Handy–Bessis bounds for the potential x³ − 0.1x² on x > 0

A particle is held in x > 0 by a hard wall, where ψ = 0. It has H = p² + V, with V = x³ − 0.1x² and ħ = 2m = 1. Bound the lowest level, E₀.

Bounds, including derived ones, are rounded outwards (lower ones down, upper ones up). Unless stated otherwise, widths come from the printed numbers.

The lowest state has no node, so μₜ = ∫xᵗψ dx are the moments of a positive measure. For a test function h, (H − E)h = R with
  R = −h″ + (x³ − 0.1x² − E)h.
At E = E₀, ∫Rψ dx = −σh(0), where σ = |ψ′| at x = 0. Taking h = xᵗ gives
  μₜ₊₃ − 0.1μₜ₊₂ − Eμₜ − t(t − 1)μₜ₋₂ + σδₜ₀ = 0
With μ₀ = 1, in terms of E, μ₁, μ₂ and μ₃,
  σ = E + 0.1μ₂ − μ₃
  μ₄ = Eμ₁ + 0.1μ₃
  μ₅ = 2 + 0.1Eμ₁ + Eμ₂ + 0.01μ₃
  μ₆ = 0.2 + 6μ₁ + 0.01Eμ₁ + 0.1Eμ₂ + 0.001μ₃ + Eμ₃

Their Hankel matrix must be positive, also when weighted by x. For instance,
  μ₂μ₄ − μ₃² = Eμ₁μ₂ + 0.1μ₂μ₃ − μ₃² ≥ 0
  μ₃μ₅ − μ₄² = 2μ₃ − E²μ₁² − 0.1Eμ₁μ₃ + Eμ₂μ₃ ≥ 0
Where that fails, some h has R > 0 and is not negative at a wall, which the integral above forbids at E₀. At E = 2.2,
  h = x³ − 5x² + 6.5x + 0.2
  h″ = 6x − 10
  R = x⁶ − 5.1x⁵ + 7x⁴ − 2.65x³ + 10.98x² − 20.3x + 9.56
R is positive for x > 0, with minimum 0.36 at x ≈ 0.888. As h > 0 too, the local energy E + R/h exceeds E, and E₀ > 2.2 (Barta).
At E = 3.7,
  h = x⁵ − 6.7x⁴ + 14x³ − 5.7x² − 7.2x + 0.02
  h″ = 20x³ − 80.4x² + 84x − 11.4
  R = x⁸ − 6.8x⁷ + 14.67x⁶ − 10.8x⁵ + 18.16x⁴ − 71.06x³ + 101.488x² − 57.36x + 11.326
R is positive for x > 0, with minimum 0.084 at x ≈ 0.544. Here h(0) = 0.02, and h changes sign at x ≈ 0.00277 and 2.11. Kept only where h < 0, so that hR < 0, the test function is a trial state of energy below E, so E₀ < 3.7.
The table has the best bounds found as more moments are used, each with an exactly checked h. Diagonalization guides the search for E. The interval's width is relative to the first excitation energy, E₁ − E₀ ≈ 5.97.

moments up to | matrix size | E₀ | width | seconds
x⁴ | 3 | ≥ −0.1 | — | 0.03
x⁶ | 4 | ≥ 2.5 | — | 0.03
x⁸ | 5 | [2.6, 3.59] | 0.17 | 0.04
x¹⁰ | 6 | [3.28, 3.59] | 0.052 | 0.05
x¹² | 7 | [3.302, 3.357] | 0.0092 | 0.06
x¹⁴ | 8 | [3.3359, 3.347] | 0.0019 | 0.07
x¹⁶ | 9 | [3.3394, 3.3410] | 2.7×10⁻⁴ | 0.09
x²⁰ | 11 | [3.340141, 3.340192] | 8.5×10⁻⁶ | 0.1
x²⁴ | 13 | [3.34014998, 3.3401516] | 2.7×10⁻⁷ | 0.2

With moments up to x¹⁰: leaving out the matrix weighted by x changes the unrounded width by less than 3%. Any positive factor may multiply both the measure and the test function, which changes the recursion. With moments up to x¹⁰, and factors scaled to the diagonalized state's size:

factor | E₀ | width
exp(−0.6x) | [3.26, 3.44] | 0.030
exp(−1.6x) | [3.24, 3.385] | 0.024
exp(−4x) | [3.14, 3.377] | 0.040
exp(−0.3x²) | [3.312, 3.357] | 0.0075
exp(−0.7x²) | [3.3396, 3.3445] | 8.2×10⁻⁴
exp(−2x²) | [−460.9, 3.9] | 78

With the factor exp(−0.7x²),
  R = −h″ + 2.8xh′ + (x³ − 2.06x² + 1.4 − E)h
  μₜ₊₃ − 2.06μₜ₊₂ + [1.4(2t + 1) − E]μₜ − t(t − 1)μₜ₋₂ + σδₜ₀ = 0
At E = 3.28,
  h = x⁵ − 8x⁴ + 16x³ − 5x² + 49x + 0.04
  h′ = 5x⁴ − 32x³ + 48x² − 10x + 49
  h″ = 20x³ − 96x² + 96x − 10
  R = x⁸ − 10.06x⁷ + 32.48x⁶ − 25.84x⁵ − 15.26x⁴ − 16.58x³ + 77.3176x² − 50.92x + 9.9248
R is positive for x > 0, with minimum 0.18 at x ≈ 1.34. Also h > 0, so E₀ > 3.28.
At E = 3.36,
  h = x⁵ + 2x⁴ − 8.7x³ − 0.3x² − 55x + 0.04
  h′ = 5x⁴ + 8x³ − 26.1x² − 0.6x − 55
  h″ = 20x³ + 24x² − 52.2x − 0.6
  R = x⁸ − 0.06x⁷ − 12.82x⁶ + 29.662x⁵ − 35.902x⁴ + 37.312x³ − 25.1744x² + 6x + 0.5216
R is positive for x > 0, with minimum 0.089 at x ≈ 0.728. Here h(0) = 0.04, and h changes sign at x ≈ 7.27×10⁻⁴ and 2.99, so E₀ < 3.36.

moments up to | E₀ with this factor | width | seconds
x⁴ | ≥ 1.3 | — | 0.2
x⁶ | [3.10, 3.74] | 0.11 | 0.03
x⁸ | [3.294, 3.353] | 0.0099 | 0.04
x¹⁰ | [3.3396, 3.3445] | 8.2×10⁻⁴ | 0.05
x¹² | [3.33967, 3.340183] | 8.6×10⁻⁵ | 0.07
x¹⁴ | [3.340135, 3.340166] | 5.2×10⁻⁶ | 0.08
x¹⁶ | [3.3401492, 3.3401517] | 4.2×10⁻⁷ | 0.09
x²⁰ | [3.34015030, 3.34015033] | 5.0×10⁻⁹ | 0.1

Let E* be the lowest level for V = x³ − 0.05x². With test functions exp(−0.7x²) h,
  R = −h″ + 2.8xh′ + (x³ − 2.01x² + 1.4 − E)h
  μₜ₊₃ − 2.01μₜ₊₂ + [1.4(2t + 1) − E]μₜ − t(t − 1)μₜ₋₂ + σδₜ₀ = 0
  σ = −1.4 + E + 2.01μ₂ − μ₃
  μ₄ = −4.2μ₁ + Eμ₁ + 2.01μ₃
  μ₅ = (20000 − 84420μ₁ + 20100Eμ₁ − 70000μ₂ + 10000Eμ₂ + 40401μ₃)/10000
At E = 3,
  h = x³ − x² + 20x + 0.2
  h′ = 3x² − 2x + 20
  h″ = 6x − 2
  R = x⁶ − 3.01x⁵ + 22.01x⁴ − 33.2x³ − 4.402x² + 18x + 1.68
R is positive for x > 0, with minimum 0.71 at x ≈ 1.20. Also h > 0, so E* > 3.
At E = 3.415,
  h = x⁵ + 3x⁴ − 10.3x³ − 0.2x² − 65x + 0.01
  h′ = 5x⁴ + 12x³ − 30.9x² − 0.4x − 65
  h″ = 20x³ + 36x² − 61.8x − 0.4
  R = x⁸ + 0.99x⁷ − 16.33x⁶ + 32.488x⁵ − 37.043x⁴ + 44.8945x³ − 36.7371x² + 10.775x + 0.37985
R is positive for x > 0, with minimum 0.040 at x ≈ 0.786. Here h(0) = 0.01, and h changes sign at x ≈ 1.54×10⁻⁴ and 2.97, so E* < 3.415.
Moments up to x²⁰ put E* in [3.39565925, 3.39565928], and E* − E₀ in [0.05550892, 0.05550898].